Seven neutrons in the 0h11/2 shell with pairing and a quadrupole force: bounds on the lowest I = 3/2 level

Seven neutrons occupy one j = 11/2 orbit, a finite basis of 12 states, as in the simplest model of ¹²⁷Sn on a ¹²⁰Sn core. In MeV,
H = −2 n₀ − 0.76 n₂ − 0.27 n₄ + 0.26 n₆ + 0.51 n₈ + 0.05 n₁₀,
where n_J counts the pairs of angular momentum J = 0, 2, …, 10. The pair energies are those of a quadrupole–quadrupole attraction, rounded, with a further 1 MeV of attraction for J = 0. Bound E, the lowest of the two levels with total spin I = 3/2.

Bounds are rounded outwards (lower ones down, upper ones up), and the certificate's collected terms down. Gaps and percentages come from the printed numbers.

⟨H⟩ depends only on the mean n_J ≥ 0, so minimizing it under any conditions that every state obeys bounds E from below. There are 7·6/2 = 21 pairs, so E ≥ 21·(−2) = −42. Written as a sum over pairs, I² fixes X = 6 n₂ + 20 n₄ + 42 n₆ + 72 n₈ + 110 n₁₀ at I(I + 1) + 7·5·j(j + 1) = 15/4 + 5005/4 = 1255. These sum rules give −18.612, at n₀ = 211/22 and n₁₀ = 251/22.

The square of the rank-k multipole operator (k = 2, …, 11) can't be negative. Recoupled into pairs, it is G_k = 7 + 2 Σ R_k(J) n_J ≥ 0, with R_k(J) = −12{11/2 11/2 J; 11/2 11/2 k} (a 6j symbol). The five holes form pairs too. In a channel of w = 2J + 1 states, reordering the operators counts h_J = n_J + w(1 − 2·7/12) ≥ 0 of them, so n₀ ≥ 1/6, n₂ ≥ 5/6, n₄ ≥ 3/2, n₆ ≥ 13/6, n₈ ≥ 17/6 and n₁₀ ≥ 7/2. With v particles unpaired (the seniority), the quasi-spin Casimir gives n₀ = (7 − v)(7 − v)/24. The levels divide into 1 with v = 3 and 1 with v = 5, so n₀ ≤ 2/3.

Of these 17 inequalities the minimum violates ten. Each step imposes the violated one that raises the bound most. Only the closest runners-up are named, and bounds come from the unrounded minima.
1. G₃ = 7 − (6006 n₀ + 3198 n₂ − 1058 n₄ − 2730 n₆ + 294 n₈ + 2574 n₁₀)/3003 is −22.0 there. Imposing G₃ ≥ 0 gives E ≥ −5.492, at n₀ ≈ 4.10, n₆ ≈ 8.88 and n₁₀ ≈ 8.02. In its place, G₁₁ (which was −12) would give −5.631, n₀ ≤ 2/3 would give −7.963 and G₅ (which was −20) would give −8.040.
2. Imposing n₈ ≥ 17/6 gives E ≥ −4.135, at n₀ ≈ 3.94, n₆ ≈ 7.56, n₈ = 17/6 and n₁₀ ≈ 6.67. In its place, n₀ ≤ 2/3 would give −4.200, G₉ (which was −8.1) would give −4.942 and G₅ (which was −13) would give −4.971.
3. Imposing n₀ ≤ 2/3 gives E ≥ −2.707, at n₀ = 2/3, n₂ ≈ 1.33, n₄ ≈ 8.17, n₈ = 17/6 and n₁₀ ≈ 8.00. In its place, n₂ ≥ 5/6 would give −3.630.
4. G₄ = 7 + (6006 n₀ + 1614 n₂ − 2593 n₄ − 525 n₆ + 2373 n₈ − 2871 n₁₀)/3003 is −3.42 there. Imposing G₄ ≥ 0 gives E ≥ −2.192, at n₀ = 2/3, n₂ ≈ 2.58, n₄ ≈ 4.94, n₆ ≈ 2.36, n₈ = 17/6 and n₁₀ ≈ 7.61. In its place, n₆ ≥ 13/6 would give −2.234.
Now all 17 hold. For a certificate, subtract the conditions with rounded multipliers, collect terms, and give all 21 pairs the lowest coefficient:
H ≥ H − 0.4043 G₃ − 0.2375 h₈ − 1.027 (2/3 − n₀) − 0.1506 G₄ − 0.009144 (X − 1255)
≥ 7.57967 − 0.46560 n₀ − 0.46526 n₂ − 0.46529 n₄ − 0.46527 n₆ − 0.46530 n₈ − 0.46532 n₁₀
≥ 7.57967 − 21·0.46560 ≥ −2.198. The unrounded certificate, which isn't printed, proves the stronger −2.192.
Leaving out one group at a time, the linear program falls to −3.647 without the odd-rank G_k, to −3.231 without seniority, to −2.572 without the hole pairs and to −2.234 without the even-rank G_k.

Trial states in this sector bound E from above. The one of seniority 3, with n_J ≈ 0.67, 1.44, 2.73, 5.85, 4.97, 5.35, gives E ≤ 1.163. One of greatest G₂, with n_J ≈ 0.25, 2.18, 3.63, 4.59, 4.27, 6.08, gives E ≤ 0.551. The best I = 3/2 vector in 48 determinants (30 ms), with n_J ≈ 0.33, 1.97, 3.67, 4.80, 4.13, 6.10, gives E ≤ 0.515. The best vector's excess of 2.713 MeV over −2.198 comes from the certificate's terms (multiplier times value in the unrounded state), led by 0.4043·4.27 for G₃ (64%), 1.027·0.340 for (2/3 − n₀) (13%), 0.1506·2.14 for G₄ (12%) and 0.2375·1.30 for h₈ (11%).

For O of the form a†a†a† (T1) or a†a†a (T2), the three-body terms of O†O + OO† ≥ 0 cancel, which leaves 28 matrix conditions on the n_J, of size ≤ 6. Step 4 violates 15, above all T2 at rank 5/2. That one implies 54 n₀ + 12 n₂ − n₄ + 53 n₆ + 133 n₈ − 104 n₁₀ ≥ 0, where step 4 has −228, and this cut alone gives −1.571. With all 28, a minimum (uncertified) has n_J ≈ 0.67, 2.76, 3.35, 3.74, 3.65, 6.83.
conditions | E ≥ | gap | time
sum rules | −18.612 | 762% | <1 ms
linear program | −2.192 | 108% | 1 ms
+ T1 | −1.499 | 80% | 20 ms
+ T2 | −1.161 | 67% | 40 ms
Gaps to the upper bound are shares of the 2.51 MeV spread of the pair energies. So −1.161 ≤ E ≤ 0.515 MeV, with the lower bound from the T2 row, whose own certificate isn't printed.

Nearby spins have these numbers of levels, two lower bounds and upper bound.
I | levels | linear program | + T1, T2 | E ≤
1/2 | 1 | −1.706 | −0.534 | 1.223
3/2 | 2 | −2.192 | −1.161 | 0.515
5/2 | 3 | −2.146 | −1.128 | 0.229
7/2 | 4 | −2.082 | −1.073 | −0.421
9/2 | 4 | −2.000 | −0.999 | −0.709
11/2 | 5 | −2.722 | −1.727 | −1.174
13/2 | 4 | −1.781 | −0.769 | 0.044
15/2 | 5 | −1.644 | −0.612 | −0.229
The ground state lies at or below −1.174. Run on all 17 possible spins, listed or not, the linear program leaves I ≤ 19/2 for it, the least bound among the rest being −1.122 at I = 21/2. Adding T1 and T2 proves that I = 11/2, the least bound among the rest being −1.161 at I = 3/2.